Bounds on the magnetization of the Hubbard model on the staggered dimer ladder at n = 1

Spin-½ electrons move on an infinite one-dimensional lattice with sites A, B, C and D in each cell. Each cell's bonds, with the far end's cell offset in brackets, are of three types:
  α (strong legs): A–B, D–C(1), with t = 1
  β (weak legs): C–D, B–A(1), with t = 0.7
  γ (rungs): A–C, B–D, with t = 0.25
Each site has three bonds.

  H = −Σ_bonds t T_ij + Σ_sites (U/2) q_i²,

with T_ij = Σ_σ (c†_iσ c_jσ + h.c.) and q_i = n_i − 1. Here U = 8. There is n = 1 electron per site. Let m be twice the total Sᶻ per site, and e(m) the lowest energy per site at that m. How large can m be in a ground state, with and without a field term −b m?

Bounds are rounded outwards (lower ones down, upper ones up), the lines' intercepts down and trial values Φ up; a tiny safety margin can shift even round values. Percentages come from the printed numbers, and the percentage of saturation is rounded up.

Lower bounds come from Anderson's argument. In a symmetry-averaged state equivalent terms have equal means, so one cell of H − 2bSᶻ has the same mean as any cluster operator h with the same total coefficient for each type of term. That mean is at least the lowest level of h over all particle numbers. All sites are equivalent. The coefficients are optimized on the sites A0 B0 D0 A1, and then on A0 B0 C0 D0 A1 B1 C1, there with T_ij and S_i·S_j allowed on further pairs (S_i the spin at i), in 5 s a point. Sites are named by position, so B1 is site B of cell 1. Upper bounds are from matrix-product states of bond dimension up to 56. The gap between the two is given relative to the energy 0.2759 that the lowest trial state gains over uncorrelated sites, filled at random so as to minimize just the on-site terms. These have energy 0.

At m = 1/4, with sites numbered from 1 as listed, the coefficients on four sites, at b = 0.16, round to
  h = −2 T_12 − 1.4 T_24 − 0.5 T_23 + 2.37 q_1² + 13.28 q_2² − 0.01 q_3² + 0.36 q_4² − 0.39 Sᶻ_1 − 0.88 Sᶻ_2 − 0.01 Sᶻ_4.
With 0, 1, 2, … electrons the lowest levels are about 16.00, 1.78, −0.93, −1.358, −1.358, −1.358, −0.93, 1.78, 16.00. The proved minimum gives e ≥ [−1.3581 + 0.16]/4 ≥ −0.2996. A separate certificate, not shown, has less rounded coefficients, and its own minimum over all particle numbers gives −0.2987.

At m = 5/6, the coefficients on four sites, at b = 0.45, round to
  h = −2 T_12 − 1.4 T_24 − 0.5 T_23 + 2.09 q_1² + 12.94 q_2² − 0.03 q_3² + q_4² − 1.07 Sᶻ_1 − 1.79 Sᶻ_2 − 0.12 Sᶻ_3 − 0.62 Sᶻ_4.
The levels are about 16.00, 1.66, −0.67, −1.793, −1.800, −1.793, −0.67, 1.66, 16.00. The proved minimum gives e ≥ [−1.8001 + 0.45 × 10/3]/4 ≥ −0.0751. A separate certificate with less rounded coefficients gives −0.0744.

The table's other lower bounds, including all those on 7 sites, come from separate certificates that are not shown. Unless stated otherwise, what follows uses the better lower bound in each row. Full polarization is m = 1. Each certificate holds at every m, as a line of slope b below e(m).
m | lower bound, 4 sites | lower bound, 7 sites | upper bound | gap | the better bound's line
0 | −0.3216 | −0.2966 | −0.2759 | 7.5% | −0.2966
1/4 | −0.2987 | −0.2530 | −0.2328 | 7.3% | −0.3068 + 0.215m
1/2 | −0.2228 | −0.1895 | −0.1710 | 6.7% | −0.352 + 0.325m
2/3 | −0.1487 | −0.1298 | −0.1190 | 3.9% | −0.3725 + 0.364m
3/4 | −0.1116 | −0.0983 | −0.0907 | 2.8% | −0.3931 + 0.393m
5/6 | −0.0744 | −0.0656 | −0.0612 | 1.6% | −0.3931 + 0.393m
The fully polarized state is a single product state, with e(1) = 0 exactly.

Without a field, no line may lie above a trial energy at the ground state's m. Here the state with m = 0 reaches −0.2759, so m ≤ (−0.2759 + 0.3068)/0.215 ≤ 0.15. That is 15% of saturation at most. The lattice is bipartite with equal sublattices and half filled, so by Lieb's theorem finite periodic samples of even length have singlet ground states. By convexity and spin reversal e(0) is the minimum, so full polarization costs at least 0.0000 + 0.2759 = 0.2759 and at most 0.0000 + 0.2966 = 0.2966 per site. To beat the state with m = 5/6, saturation needs b ≥ (0.0000 + 0.0612)/(1/6) ≥ 0.367.

In a field, m minimizes e − bm. A line a + sm and a trial value Φ of e − bm then require a + (s − b)m ≤ Φ.
  At b = 0.08 the state with m = 0 reaches −0.2759, so m ≤ (−0.2759 + 0.3068)/(0.215 − 0.08) ≤ 0.23.
  At b = 0.16 the state with m = 0 reaches −0.2759, so m ≤ (−0.2759 + 0.3520)/(0.325 − 0.16) ≤ 0.47.
  At b = 0.24 the state with m = 1/4 reaches −0.2928, so m ≤ (−0.2928 + 0.3725)/(0.364 − 0.24) ≤ 0.65.
  At b = 0.32 the state with m = 2/3 reaches −0.3323, so m ≥ (−0.3323 + 0.3068)/(0.215 − 0.32) ≥ 0.24 and m ≤ (−0.3323 + 0.3931)/(0.393 − 0.32) ≤ 0.84.

Convexity also brackets the field that holds a given m between chords:
  m = 1/4: b ≥ (−0.2530 + 0.2759)/0.25 ≥ 0.09 and b ≤ (−0.1190 + 0.2530)/(5/12) ≤ 0.33
  m = 1/2: b ≥ (−0.1895 + 0.2328)/0.25 ≥ 0.17 and b ≤ (0.0000 + 0.1895)/0.5 ≤ 0.38
  m = 2/3: b ≥ (−0.1298 + 0.2328)/(5/12) ≥ 0.24 and b ≤ (0.0000 + 0.1298)/(1/3) ≤ 0.39
  m = 3/4: b ≥ (−0.0983 + 0.1710)/0.25 ≥ 0.29 and b ≤ (0.0000 + 0.0983)/0.25 ≤ 0.40
  m = 5/6: b ≥ (−0.0656 + 0.1190)/(1/6) ≥ 0.32 and b ≤ (0.0000 + 0.0656)/(1/6) ≤ 0.40